Bounds on the spin states of a linear trimer of e_g ions with three electrons

The cluster has six orbitals and three electrons, with model parameters in eV:
- ions A and C: orbitals z² and x²−y² at ε = 0; U = 1.5, J = 0.3
- ion B: orbitals z² and x²−y² at ε = −0.5; U = 1.5, J = 0.3
Each atom has Σ εᵢnᵢ + U Σ nᵢ↑nᵢ↓, plus Kanamori's (U − 5J/2)nᵢnⱼ − 2J Sᵢ·Sⱼ + J(c†ᵢ↑c†ᵢ↓cⱼ↓cⱼ↑ + h.c.) for each pair of its orbitals. The hopping −t Σσ (c†ᵢσ cⱼσ + h.c.) has t = 0.8 for A(z²)–B(z²) and B(z²)–C(z²); t = 0.4 for A(x²−y²)–B(x²−y²) and B(x²−y²)–C(x²−y²).

E(S) is this finite model's lowest energy with total spin S, measured from −0.5 eV, the rounded minimum without hopping. Which spin is lowest, and how much of the Hilbert space does a proof need?

Bounds are rounded outwards (lower ones down, upper ones up). Unless stated otherwise, differences and percentages come from the printed numbers.

Write n(s) for an atom with n electrons and spin s. The atomic multiplets used below are
- A and C: 0(0) at 0; 1(1/2) at 0; 2(1) at 0.6; 2(0) at 1.2 and 1.8; 3(1/2) at 3
- B: 0(0) at 0; 1(1/2) at −0.5; 2(1) at −0.4; 2(0) at 0.2 and 0.8; 3(1/2) at 1.5

Sort the states of spin S into classes by the multiplet on each atom, merging classes that differ by a symmetry of the bond pattern. If a state's parts have lengths xₖ, then ⟨H⟩ ≥ Σ fₖxₖ² − 2Σ τₖₗxₖxₗ, where fₖ is class k's atomic energy and τₖₗ, for l < k, is the norm of the hopping between two classes. So this comparison matrix's lowest eigenvalue bounds E(S) from below. H also conserves the parity of the electron count in each of {A(z²), B(z²), C(z²)} and {A(x²−y²), B(x²−y²), C(x²−y²)}, so each parity sector can have its own matrix, and E(S) is at least the least of their bounds. Numerically a lowest state lies in (even, odd) for S = 1/2 and 3/2. There the matrix has 12 classes for S = 1/2 and four classes for S = 3/2.

class | A B C | f | τ to earlier rows, S = 1/2 | τ to earlier rows, S = 3/2 | x² at the bound, S = 1/2 | true weight
1 | 1(1/2) 1(1/2) 1(1/2) | 0 | – | – | 0.354 | 0.311
2 | 1(1/2) 2(1) 0(0) | 0.1 | 1.06 to 1 | 1.20 to 1 | 0.200 | 0.265
3 | 2(1) 1(1/2) 0(0) | 0.6 | 0.200 to 2 | 0.400 to 2 | 0.053 | 0.071
4 | 1(1/2) 2(0) 0(0) | 0.7 | 1.10 to 1, 0.775 to 3 | no such state | 0.130 | 0.112
5 | 2(1) 0(0) 1(1/2) | 1.1 | 0.938 to 1, 0.800 to 3 | 0.980 to 1, 0.800 to 3 | 0.038 | 0.046
6 | 2(0) 1(1/2) 0(0) | 1.2 | 0.775 to 2, 0.600 to 4 | no such state | 0.049 | 0.039
7 | 1(1/2) 2(0) 0(0) | 1.3 | 0.938 to 1, 0.693 to 3, 0.447 to 6 | no such state | 0.055 | 0.039
8 | 2(0) 0(0) 1(1/2) | 1.7 | 1.10 to 1, 0.800 to 6 | no such state | 0.036 | 0.020
9 | 2(0) 1(1/2) 0(0) | 1.8 | 0.693 to 2, 0.447 to 4, 0.200 to 7 | no such state | 0.017 | 0.017
10 | 0(0) 3(1/2) 0(0) | 2 | 1.39 to 2, 0.894 to 4, 0.400 to 7 | no such state | 0.049 | 0.067
11 | 2(0) 0(0) 1(1/2) | 2.3 | 0.938 to 1, 0.400 to 9 | no such state | 0.015 | 0.008
12 | 3(1/2) 0(0) 0(0) | 3.5 | 0.980 to 3, 0.632 to 6, 0.283 to 9 | no such state | 0.004 | 0.005

With their entries unrounded, the matrices' lowest eigenvalues are at least −2.681 and −1.489. Next, keep all states below a cut in f. Alone they give an upper bound. Keeping their coupling to the rest, whose own block is replaced by floors from its comparison matrix, gives a lower bound. For S = 1/2 the cuts keep 32 and 66 of 70 states. The last row is a verified diagonalization, and the others took 0.1 s in all.

method | E(1/2) | E(3/2)
classes by charge alone | ≥ −2.491 | ≥ −1.727
classes by multiplet | ≥ −2.886 | ≥ −1.727
classes by multiplet and parity | ≥ −2.681 | ≥ −1.489
cut at 1 eV | [−2.195, −1.197] | [−1.431, −1.194]
cut at 3 eV | [−2.144, −2.115] | [−1.431, −1.430]
all states | [−2.1431, −2.1430] | [−1.4304, −1.4303]

For S = 1/2 the multiplet bound in the sector shown misses the last row's upper end by 0.538 eV, or 25% of |E(1/2)|, which measures the gain from hopping. Making the true state's couplings between classes all negative accounts for 4% of the unrounded slack; that part is interference around loops of classes. Finer classes needn't help: for S = 1/2, splitting the charge classes by multiplet lowers the bound. The ground state is a doublet, and the quartet is 712.6 to 712.8 meV higher. Given its upper bound, the rows down to classes by charge alone already exclude the other spin shown.

With every hopping scaled, the bound by multiplet and parity and a numerical eigenvector give these brackets.

factor | E(1/2) | E(3/2) | width/|E(1/2)|
0.25 | [−0.418, −0.321] | [−0.2895, −0.2811] | 30%
0.5 | [−1.110, −0.861] | [−0.668, −0.644] | 29%
1.5 | [−4.316, −3.502] | [−2.341, −2.248] | 23%
2 | [−5.971, −4.887] | [−3.205, −3.080] | 22%